Searching for the best lower bound from a fixed number of operators: 6 electrons in 6 orbitals of Sc(SH)(CH₂) with its Sc–S bond stretched to 3.55 Å

Sc(SH)(CH₂), bent to 120°, with its Sc–S bond stretched from 2.37 to 3.55 Å. Bond lengths in Å: Sc–C 1.92. We keep 6 electrons in 6 localized RHF/def2-SVP orbitals, and freeze the other 40. Filled in the mean field: 1 = σ(Sc–S), 2 = π(Sc–C), 3 = p(S). Empty: 4 = sd(Sc), 5 = d(Sc), 6 = π*(Sc–C).

Let a_p and b_p remove an up and a down electron from orbital p, and E_pq = a_p†a_q + b_p†b_q. Then H = Σ h_pq E_pq + ½ Σ (pq|rs) (E_pq E_rs − δ_qr E_ps) is defined by these rounded integrals, with h_pq = h_qp and (pq|rs) = (qp|rs) = (rs|pq). Any others are set to zero. That can drop small repulsion integrals, apart from their mean field, which we add to h. With that and the rounding, this H is only a model of the active space. Energies are in millihartree.
h11 = −1746, h22 = −1229, h33 = −1691, h44 = −1187, h55 = −1230, h66 = −1130, h12 = −21, h14 = 102, h15 = −31, h16 = 67, h23 = −3, h24 = 36, h26 = −42, h34 = −6, h35 = −1, h45 = 23, h46 = −29, h56 = 20
(11|11) = 415, (11|22) = 149, (11|33) = 371, (11|44) = 190, (11|55) = 199, (11|66) = 185, (22|22) = 395, (22|33) = 122, (22|44) = 279, (22|55) = 328, (22|66) = 379, (33|33) = 457, (33|44) = 153, (33|55) = 153, (33|66) = 147, (44|44) = 347, (44|55) = 395, (44|66) = 334, (55|55) = 541, (55|66) = 416, (66|66) = 430
(13|13) = 26, (14|14) = 14, (15|15) = 6, (16|16) = 12, (24|24) = 8, (25|25) = 9, (26|26) = 115, (45|45) = 21, (46|46) = 12, (56|56) = 13
(11|12) = 9, (11|14) = −43, (11|15) = 16, (11|16) = −30, (11|24) = −10, (11|26) = 25, (11|45) = −7, (11|46) = 10, (11|56) = −11, (22|12) = −6, (22|14) = 16, (22|15) = −15, (22|16) = 23, (22|26) = −35, (22|35) = 6, (22|46) = −25, (22|56) = 7, (33|12) = 6, (33|14) = −46, (33|15) = 22, (33|16) = −38, (33|24) = −7, (33|26) = 13, (33|34) = 6, (33|35) = −11, (33|45) = −8, (33|46) = 12, (33|56) = −9, (44|14) = 19, (44|15) = −14, (44|16) = 20, (44|24) = −13, (44|26) = 74, (44|35) = 6, (44|45) = 24, (44|46) = −20, (55|12) = 6, (55|14) = 23, (55|15) = −26, (55|16) = 29, (55|24) = −20, (55|25) = 9, (55|26) = 116, (55|35) = 9, (55|45) = 24, (55|46) = −31, (66|14) = 16, (66|15) = −18, (66|16) = 27, (66|24) = −10, (66|26) = 26, (66|35) = 7, (66|45) = 12, (66|46) = −33, (66|56) = 7
(12|26) = 9, (14|15) = −7, (14|16) = 11, (15|16) = −7, (15|26) = −6, (24|26) = −13, (25|56) = 8, (26|45) = 6, (26|46) = −6

E₀ is the lowest energy of this finite-basis H for 6 electrons with total spin 0. ⟨H⟩ is linear in the moments γ_pq = ⟨E_pq⟩ and Γ(pq|rs) = ⟨E_pq E_rs⟩ − δ_qr γ_ps, the spin-free one- and two-electron reduced density matrices (RDMs). As H is real, we can take the state to be real, with γ_pq = γ_qp and Γ(pq|rs) = Γ(rs|pq) = Γ(qp|sr). Minimizing ⟨H⟩ over all values of the moments that meet a chosen set of necessary conditions is a semidefinite program, and gives a lower bound (the variational 2-RDM method, or bootstrap).

Our operators are the excitations E_pq, the triplet excitations M_pq = √6 b_p†a_q, the singlet pairs S_pq = b_q a_p + b_p a_q, the triplet pairs T_pq = √6 a_q a_p, the hole pairs S† and T†, and c_p = √2 a_p and c†. The square roots only clear fractions. Averaging a state over all directions of its spin leaves γ and Γ unchanged, so we always do so, for trial states too. Then γ and Γ determine the averages of our operators' products. Normal ordering gives
⟨S_pq†S_rs⟩ = Γ(pr|qs) + Γ(ps|qr)
For holes, add 2δ_pq w_rs + 2δ_rs w_pq − δ_ps w_rq − δ_rq w_ps to each Γ(pq|rs), where w = δ − γ.

The N-representability conditions that we impose are:
- Sum rules, two for the number of electrons and one for the total spin: Σ γ_pp = 6, Σ_r Γ(pq|rr) = 5γ_pq and Σ_r Γ(pr|rq) = −γ_pq.
- Box bounds: 0 ≤ γ_pp ≤ 2, 0 ≤ Γ(pp|qq) ≤ 4, and any other γ is within ±1 and Γ within ±2.
- ⟨A†A⟩ ≥ 0 for each single operator A above.
- The square O†O has ⟨O†O⟩ ≥ 0 for every real combination O of the operators in a chosen basis, so that their moment matrix ⟨A†B⟩ is positive semidefinite. It has a block for each type of operator, and the constant 1 counts as type E. Complete blocks give the P (S, T), Q (S†, T†) and G (E, M) conditions.

This H is small enough to diagonalize, so we do that first. To make a trial state, we take the main kets of the exact lowest state, and optimize and round their amplitudes. This trial state, which we don't normalize, gives an upper bound. In its kets, pq creates the singlet pair a_p†b_q† + a_q†b_p†, and pp creates a_p†b_p†.
ψ = 500|11 22 33⟩ − 122|11 33 66⟩ − 34|11 24 33⟩ + 21|11 26 33⟩ + 19|11 33 46⟩ − 13|22 33 44⟩ + 11|14 22 33⟩ − 8|11 33 44⟩ − 8|22 33 46⟩ + 7|11 25 33⟩ − 7|11 33 55⟩ − 6|22 33 66⟩ − 5|11 33 56⟩ + 5|22 33 45⟩ + 4|15 26 33⟩ + 4|22 33 56⟩ − 3|22 33 55⟩ + 3|33 44 66⟩ − 2|14 33 66⟩ − 2|15 33 66⟩
Its energy is U ≈ −5580.111, and its correlation energy, counted from its first ket, is 31. The orbitals hold 2.00, 1.87, 2.00, 0.01, 0.00 and 0.12 electrons. By the gap we mean U minus the lower bound, and by a gain or loss a rise or fall of the lower bound. We also solve with complete blocks beforehand, and use that bound and E₀ to judge our progress and decide when to stop.

We start with these operators in the basis:
Complete blocks: E, M, T, T†
The bound is then −5585.16.

We may add 15 operators, and want the smallest gap. We first choose them greedily. At each step we look for single operators or small groups that would rule out the current minimizer, and shortlist them, mainly by cheap estimates that use ψ. We try each candidate by solving again, and keep the one that raises the bound most per operator. Those that we show or work through are picked afterwards: the winner, and a sample that favours large gains and violations. Choices are made before rounding, and ties or very near ties are broken arbitrarily. Gains, losses and computed bounds follow from the rounded gaps, so a very small gain or loss shows as zero. Moments, matrix entries, weights and other diagnostics are each rounded from unrounded values, so they can disagree in the last digits, or show as zero when small. Numbers are computed in floating point unless they are called proved. Proved bounds are rounded outwards, and the windows between them come from the printed numbers, as do percentages. By the minimizer we mean the optimal moments, taken near their analytic centre if they aren't unique.

The dual solution is a certificate: it writes ⟨H⟩ as the bound plus nonnegative terms, such as weighted squares. A term's slack is its value in ψ, so the slacks add up to the gap and show where the bound, or ψ, falls short. In a tight certificate, an operator's square can therefore have a large weight only if the operator nearly annihilates ψ. A certificate's split into squares isn't unique, so squares that we quote in different places can come from different splits.

Step 1. The gap is 5.05. We try 12 candidates, and show 10.
(a) The minimizer has Γ(45|45) = −0.044 (0.00 in ψ; coefficient 21 in ⟨H⟩, counting every term with this moment), Γ(44|44) = 0 and Γ(55|55) = 0. For O = S44 + S55,
⟨O†O⟩ = 2Γ(44|44) + 2Γ(55|55) + 4Γ(45|45) = 0.000 + 0.000 − 0.176 = −0.176, against 0.007 in ψ.
Adding S44 and S55 gains 0.62.
(b) The minimizer has Γ(11|11) = 1.894 (1.99 in ψ), γ11 = 1.947, γ44 = 0.11 and Γ(14|14) = −0.18. For O = S11† + 0.1 S44†,
⟨O†O⟩ = [4 − 4γ11 + 2Γ(11|11)] + 0.01[4 − 4γ44 + 2Γ(44|44)] + 0.4Γ(14|14) = 0.000 + 0.036 − 0.072 = −0.036, against 0.026 in ψ.
Adding S11† and S44† gains 0.74.
(c) The minimizer has Γ(24|24) = −0.22 (−0.03 in ψ; coefficient 8 in ⟨H⟩), Γ(46|46) = −0.06 (0.01 in ψ; coefficient 12 in ⟨H⟩), Γ(56|56) = −0.05 (0.01 in ψ; coefficient 13 in ⟨H⟩), Γ(22|22) = 1.68, Γ(25|25) = −0.11, Γ(26|26) = −0.44 and Γ(66|66) = 0.07. For O = S66 + 0.9 S44 + 0.7 S55 + 0.4 S22,
⟨O†O⟩ = 2Γ(66|66) + 1.62Γ(44|44) + 0.98Γ(55|55) + 0.32Γ(22|22) + 3.6Γ(46|46) + 2.8Γ(56|56) + 1.6Γ(26|26) + 2.52Γ(45|45) + 1.44Γ(24|24) + 1.12Γ(25|25) = 0.68 (diagonal) − 1.61 (cross terms) = −0.93, against 0.071 in ψ.
Adding S22, S44, S55 and S66 gains 2.28.
Gains from other candidates: S22 and S44 → 0.44; S22, S44 and S66 → 1.15; S22 and S66 → 0.83; S26 and S55 → 0.35; S55 and S66 → 0.29; S11†, S14† and S16† → 1.22; S11†, S44† and S66† → 0.88.
We keep S22, S44, S55 and S66. To see why S66 and S22 go together, note that S66|11 33 66⟩ = S22|11 22 33⟩. These kets have amplitudes −122 and 500 in ψ, so they cancel in S66 + 0.24 S22. Its square averages to 0.0009 in ψ, against 0.22 for S66 alone. The new certificate has S22 in the square of S66 + 0.79 S55 + 0.35 S44 + 0.3 S22, with weight 7.8, and its cross terms with S22 supply 7.4 of the coefficient 9 of Γ(25|25) in ⟨H⟩.

In tables, O combines the new operators, and perhaps some already in the basis, so that its square has a negative average at the minimizer.

Step 2. The gap is 2.773. We try 21 candidates, and show 8.
The minimizer has Γ(14|14) = −0.15 (−0.05 in ψ; coefficient 14 in ⟨H⟩) and Γ(24|64) = 0.008 (−0.001 in ψ; coefficient 0 in ⟨H⟩). For A = S44, B = S46, C = S26 and D = S11,
⟨A†A⟩ = 2Γ(44|44) = 0.042
⟨A†B⟩ = 2Γ(44|46) = −0.014, ⟨B†B⟩ = Γ(44|66) + Γ(46|64) = 0.020
⟨A†C⟩ = 2Γ(24|64) = 0.016, ⟨B†C⟩ = Γ(24|66) + Γ(26|64) = 0.011, ⟨C†C⟩ = Γ(22|66) + Γ(26|62) = 0.015
⟨A†D⟩ = 2Γ(14|14) = −0.29, ⟨B†D⟩ = 2Γ(14|16) = −0.15, ⟨C†D⟩ = 2Γ(12|16) = −0.01, ⟨D†D⟩ = 2Γ(11|11) = 3.85
So O = A + B − 0.8C + 0.1D has ⟨O†O⟩ = −0.048, against 0.016 in ψ.
Adding S11, S26 and S46 gains 0.329, and separately they gain 0.212, 0.030 and 0.061.
Other candidates:
add | O | ⟨O†O⟩ | in ψ | gain
S11 | S44 + 0.9 S66 + 0.3 S22 + 0.1 S11 | −0.033 | 0.033 | 0.212
S25 | S55 + 0.5 S44 + 0.4 S25 − 0.24 S66 | −0.0022 | 0.0077 | 0.009
S26 | S26 − 0.9 S44 − 0.1 S22 | −0.026 | 0.011 | 0.030
S45 | S66 + 0.9 S45 + 0.2 S22 | −0.043 | 0.0075 | 0.097
S11†, S14†, S16† | S11† − 0.6 S14† − 0.5 S16† | −0.041 | 0.0037 | 0.788
S11†, S44† | S11† + 0.1 S44† | −0.021 | 0.026 | 0.515
S11†, S44†, S45† | S11† + 0.1 S44† − 0.1 S45† | −0.024 | 0.038 | 0.655
We keep S11†, S14† and S16†. Since S11† puts an electron into the nearly full σ(Sc–S), it nearly annihilates ψ, and its square averages to only 0.0064 there. The new certificate has S11† in the square of S11† − 0.61 S14† − 0.5 S16†, with weight 45, and its cross terms with S11† supply 110 of the coefficient 204 of γ14 in ⟨H⟩.

Step 3. The gap is 1.985. We try 29 candidates, and show 12.
Slack in each block or other part of the certificate, leaving out any that rounds to zero: single operators 0.01, E 0.63, M 1.06, S 0.11, S† 0.17, T 0.01.
(a) The minimizer has Γ(25|65) = −0.0077 (−0.001 in ψ; coefficient 16 in ⟨H⟩), Γ(22|66) = 0.011, Γ(26|62) = 0.001 and Γ(55|55) = 0.0026. For O = S55 + 0.8 S26,
⟨O†O⟩ = 2Γ(55|55) + 0.64[Γ(22|66) + Γ(26|62)] + 3.2Γ(25|65) = 0.0052 + 0.0077 − 0.0246 = −0.0117, against 0.0024 in ψ.
Adding S26 gains 0.042.
(b) The minimizer has Γ(11|11) = 1.962 (1.994 in ψ). For A = S11†, B = S14†, C = S16† and D = S66†,
⟨A†A⟩ = 4 − 4γ11 + 2Γ(11|11) = 0.0039
⟨A†B⟩ = −2γ14 + 2Γ(11|14) = 0.0031, ⟨B†B⟩ = 2 − γ11 − γ44 + Γ(11|44) + Γ(14|41) = 0.011
⟨A†C⟩ = −2γ16 + 2Γ(11|16) = 0.0040, ⟨B†C⟩ = −γ46 + Γ(11|46) + Γ(14|61) = −0.007, ⟨C†C⟩ = 2 − γ11 − γ66 + Γ(11|66) + Γ(16|61) = 0.016
⟨A†D⟩ = 2Γ(16|16) = −0.135, ⟨B†D⟩ = 2Γ(16|46) = 0.00, ⟨C†D⟩ = −2γ16 + 2Γ(16|66) = −0.02, ⟨D†D⟩ = 4 − 4γ66 + 2Γ(66|66) = 3.74
So O = A − 0.4B − 0.3C + 0.03D has ⟨O†O⟩ = −0.0038, against 0.0051 in ψ.
Adding S66† gains 0.109.
(c) The minimizer has Γ(11|11) = 1.962 (1.994 in ψ). For A = S11† and B = S44†,
⟨A†A⟩ = 4 − 4γ11 + 2Γ(11|11) = 0.004
⟨A†B⟩ = 2Γ(14|14) = −0.24, ⟨B†B⟩ = 4 − 4γ44 + 2Γ(44|44) = 3.87
So O = A + 0.06B has ⟨O†O⟩ = −0.011, against 0.0084 in ψ.
Adding S44† gains 0.312.
Gains from other candidates: S11 → 0.180; S14 → 0.018; S45 → 0.042; S46 → 0.014; S56 → 0.008; S22†, S44† and S66† → 0.411; S33† → 0.099; S45† → 0.149; S46† → 0.130.
We keep S44†, which puts a singlet pair into sd(Sc). Note that S11†|22 33 44⟩ = S44†|11 22 33⟩. These kets have amplitudes −13 and 500 in ψ, so they cancel in S11† + 0.026 S44†. Its square averages to 0.0038 in ψ, against 0.0064 for S11† alone. The new certificate has S44† in the square of S11† − 0.39 S16† − 0.36 S14† + 0.03 S44†, with weight 64, and its cross terms with S44† supply 6.7 of the coefficient 14 of Γ(14|14) in ⟨H⟩.

Step 4. The gap is 1.673. We try 29 candidates, and show 8.
(a) The minimizer has Γ(11|11) = 1.969 (1.994 in ψ) and Γ(14|16) = −0.07 (−0.03 in ψ; coefficient 22 in ⟨H⟩). For A = S11†, B = S33†, C = S46† and D = S45†,
⟨A†A⟩ = 4 − 4γ11 + 2Γ(11|11) = 0.006
⟨A†B⟩ = 2Γ(13|13) = −0.011, ⟨B†B⟩ = 4 − 4γ33 + 2Γ(33|33) = 0
⟨A†C⟩ = 2Γ(14|16) = −0.147, ⟨B†C⟩ = 2Γ(34|36) = 0.00, ⟨C†C⟩ = 2 − γ44 − γ66 + Γ(44|66) + Γ(46|64) = 1.86
⟨A†D⟩ = 2Γ(14|15) = 0.11, ⟨B†D⟩ = 2Γ(34|35) = 0.00, ⟨C†D⟩ = −γ56 + Γ(44|56) + Γ(45|64) = 0.00, ⟨D†D⟩ = 2 − γ44 − γ55 + Γ(44|55) + Γ(45|54) = 1.96
So O = A + 0.6B + 0.1C − 0.05D has ⟨O†O⟩ = −0.024, against 0.014 in ψ.
Adding S33†, S45† and S46† gains 0.582, and separately they gain 0.103, 0.172 and 0.237.
(b) The minimizer has Γ(11|11) = 1.969 (1.994 in ψ) and Γ(14|16) = −0.07 (−0.03 in ψ; coefficient 22 in ⟨H⟩). For A = S11†, B = S46† and C = S45†,
⟨A†A⟩ = 4 − 4γ11 + 2Γ(11|11) = 0.006
⟨A†B⟩ = 2Γ(14|16) = −0.147, ⟨B†B⟩ = 2 − γ44 − γ66 + Γ(44|66) + Γ(46|64) = 1.86
⟨A†C⟩ = 2Γ(14|15) = 0.11, ⟨B†C⟩ = −γ56 + Γ(44|56) + Γ(45|64) = 0.00, ⟨C†C⟩ = 2 − γ44 − γ55 + Γ(44|55) + Γ(45|54) = 1.96
So O = A + 0.1B − 0.05C has ⟨O†O⟩ = −0.011, against 0.014 in ψ.
Adding S45† and S46† gains 0.503, and separately they gain 0.172 and 0.237.
Gains from other candidates: S11 → 0.105; S26 → 0.045; S22† and S66† → 0.099; S46† → 0.237; S55† → 0.043; S66† → 0.086.
We keep S45† and S46†.

Step 5. The gap is 1.170. We try 25 candidates, and show 9.
Slack by part: E 0.43, M 0.49, S 0.07, S† 0.15, T 0.01, T† 0.02.
Terms with most slack, taking at most one from each block: the square of E16 + 0.94 E55 + 0.87 E66 − 2.78 + … with weight 44 has 0.25; the square of M16 − 0.64 M15 + 0.52 M12 − 0.23 M55 + … with weight 18 has 0.22.
(a) The minimizer has Γ(16|16) = −0.077 (−0.02 in ψ; coefficient 12 in ⟨H⟩), Γ(11|11) = 1.98, Γ(12|12) = 0, Γ(22|22) = 1.836, Γ(26|26) = −0.4498 and Γ(66|66) = 0.1103. For O = S66 + 0.24 S22 + 0.04 S11,
⟨O†O⟩ = 2Γ(66|66) + 0.1152Γ(22|22) + 0.0032Γ(11|11) + 0.96Γ(26|26) + 0.16Γ(16|16) + 0.0384Γ(12|12) = 0.2206 + 0.2115 + 0.0063 − 0.4318 − 0.0123 + 0.0000 = −0.0057, against 0.0039 in ψ.
Adding S11 gains 0.147.
(b) The minimizer has Γ(11|11) = 1.980 (1.994 in ψ) and Γ(16|16) = −0.08 (−0.02 in ψ; coefficient 12 in ⟨H⟩). For A = S11†, B = S44†, C = S46† and D = S66†,
⟨A†A⟩ = 4 − 4γ11 + 2Γ(11|11) = 0.0100
⟨A†B⟩ = 2Γ(14|14) = −0.149, ⟨B†B⟩ = 4 − 4γ44 + 2Γ(44|44) = 3.89
⟨A†C⟩ = 2Γ(14|16) = −0.069, ⟨B†C⟩ = −2γ46 + 2Γ(44|46) = 0.03, ⟨C†C⟩ = 2 − γ44 − γ66 + Γ(44|66) + Γ(46|64) = 1.86
⟨A†D⟩ = 2Γ(16|16) = −0.155, ⟨B†D⟩ = 2Γ(46|46) = 0.05, ⟨C†D⟩ = −2γ46 + 2Γ(46|66) = 0.02, ⟨D†D⟩ = 4 − 4γ66 + 2Γ(66|66) = 3.75
So O = A + 0.04B + 0.04C + 0.04D has ⟨O†O⟩ = −0.0043, against 0.0054 in ψ.
Adding S66† gains 0.203.
Gains from other candidates: S14 → 0.044; S26 → 0.039; S56 → 0.005; S22† and S66† → 0.219; S33† → 0.079; S55† → 0.056; S56† → 0.083.
We keep S66†, which puts a singlet pair into π*(Sc–C). The new certificate has S66† in the square of S11† − 0.25 S16† − 0.24 S14† + 0.015 S66† + …, with weight 91, and its cross terms with S66† supply 5.4 of the coefficient 12 of Γ(16|16) in ⟨H⟩.

Step 6. The gap is 0.967. We try 25 candidates, and show 9.
add | O | ⟨O†O⟩ | in ψ | gain
S11 | S44 + 0.9 S55 + 0.07 S22 + 0.05 S11 | −0.0095 | 0.0080 | 0.072
S26 | S26 − S44 − 0.1 S22 | −0.023 | 0.011 | 0.031
S46 | S66 − 0.6 S46 + 0.26 S22 | −0.0031 | 0.00051 | 0.017
S56 | S56 + 0.95 S66 + 0.24 S22 | −0.0032 | 0.00055 | 0.009
S13† | S13† + 0.4 S11† + 0.02 S44† + 0.01 S46† | −0.00057 | 0.00070 | 0.005
S15† | S14† − 0.9 S11† − 0.8 S15† + 0.7 S16† | −0.0037 | 0.0023 | 0.062
S22† | S11† + 0.9 S22† + 0.24 S66† + 0.1 S44† | −0.015 | 0.022 | 0.016
S26† | S11† + 0.4 S26† + 0.03 S44† + 0.03 S66† − 0.02 S45† | −0.0012 | 0.0014 | 0.001
S56† | S11† − 0.06 S56† + 0.04 S46† + 0.03 S44† | −0.0035 | 0.0054 | 0.184
We keep S56†, which puts a singlet pair into d(Sc) and π*(Sc–C). The new certificate has S56† in the square of S11† − 0.22 S14† − 0.22 S16† − 0.018 S56† + …, with weight 99, and its cross terms with S56† supply −7.1 of the coefficient −14 of Γ(15|16) in ⟨H⟩.

With 12 operators added, the bound is −5580.894 and the gap is 0.783. We stop here, because the gap is already small enough. From now on we allow only 12 operators, instead of 15.

Later choices can make earlier ones redundant, so we next try swaps. We take out each of the added operators in turn, try up to 20 likely others in its place, and list the best of them. For up to seven rounds we make the best swap, unless it gains very little. After the first round, a table may show only the best swap and a random sample of the others.

Swap 1. The gap is 0.783.
Slack by part: E 0.31, M 0.30, S 0.05, S† 0.07, T 0.03, T† 0.02.
take out | gap without it | put in | gap then
S22 | 1.608 | S26 | 1.364
S44 | 1.176 | S55† | 1.056
S55 | 1.486 | S55† | 1.350
S66 | 1.580 | S26 | 1.421
S11† | 2.773 | S11 | 2.561
S14† | 0.919 | S55† | 0.802
S16† | 0.921 | S55† | 0.780
S44† | 1.350 | S11 | 1.183
S45† | 1.081 | S15† | 0.940
S46† | 1.312 | S33† | 1.229
S56† | 0.967 | S11 | 0.895
S66† | 1.087 | S11 | 0.894
These swaps would gain very little, if anything, so we stop.

A greedy search favours the blocks that it has already opened. So for each block that lacks more than 6 operators at the start, we also try filling it first, and using the others only once it stops gaining. In both stages we undo any last steps that gain little per operator. These are the operators picked, with the gap after each:
Block S first: S22, S44, S55 and S66 → 2.773; S11 → 2.561; S26, S45 and S46 → 2.368; S14 → 2.326; S11†, S44† and S46† → 1.453.
Block S† first: S11†, S14† and S16† → 3.83; S44† → 3.39; S46† → 3.01; S45† → 2.702; S66† → 2.426; S56† → 2.187; S22†, S26† and S55† → 1.609; S33† → 1.546.
We also try a beam search, with a tighter shortlist. It extends each basis by only its most promising candidates, and keeps the best four such bases of each size, counting those with equal gaps as one. It picks these, with the gap after each: S11† and S44† → 4.31; S46† → 3.73; S22, S44, S55 and S66 → 1.827; S45† and S66† → 1.267; S56† → 1.029; S55† → 0.902; S14† → 0.780.

We can also work downwards, by completing blocks and then repeatedly dropping the new operators that the certificate needs least, until few enough are left:
blocks completed | new operators | gap with them all | left after pruning | gap
all | 54 | 0.257 | S22, S44, S55, S66, S11†, S22†, S26†, S44†, S45†, S46†, S56†, S66† | 0.799
We also try completing block S or block S†, but even that doesn't beat the greedy choice, so we don't prune them.

The best choice that we kept is S22, S44, S55, S66, S11†, S14†, S44†, S45†, S46†, S55†, S56† and S66†, with a gap of 0.780 against the greedy 0.783. It has 11 operators in common with the greedy choice.

Completing every block, which gives all of P, Q and G, would leave a gap of 0.257. Adding the T1 and T2 conditions as well, ⟨O†O + OO†⟩ ≥ 0 for every cubic O, would leave 0.091.

The sum-of-squares certificate for the conditions that we chose, rounded to rational numbers and verified in exact arithmetic, proves E₀ ≥ −5580.891. These are some of its main squares:
weight | operator | slack
139 | E26 + 0.34 E55 + 0.27 E44 + 0.25 E62 + … | 0.10
117 | E22 + 0.96 E66 + 0.75 E55 − 2.49 + … | 0.10
105 | S11† − 0.16 S14† + 0.04 S46† + 0.03 S44† + … | 0.10
30 | M26 + 0.33 M22 − 0.31 M66 − 0.22 M24 + … | 0.01
11 | S55 + 0.48 S44 + 0.45 S66 + 0.15 S22 | 0.05
3.3 | S66 + 0.24 S22 − 0.06 S44 | 0.003
Note that E26|11 33 66⟩ = E62|11 22 33⟩. These kets have amplitudes −122 and 500 in ψ, so they cancel in E26 + 0.24 E62. Its square averages to 0.011 in ψ, against 0.12 for E26 alone.

With the trial state, we have proved −5580.891 ≤ E₀ ≤ −5580.111, a window of 0.780, or 2.5% of ψ's correlation energy. Our earlier diagonalization gave E₀ ≈ −5580.200, so the lower bound is off by 0.691 and the upper by 0.089.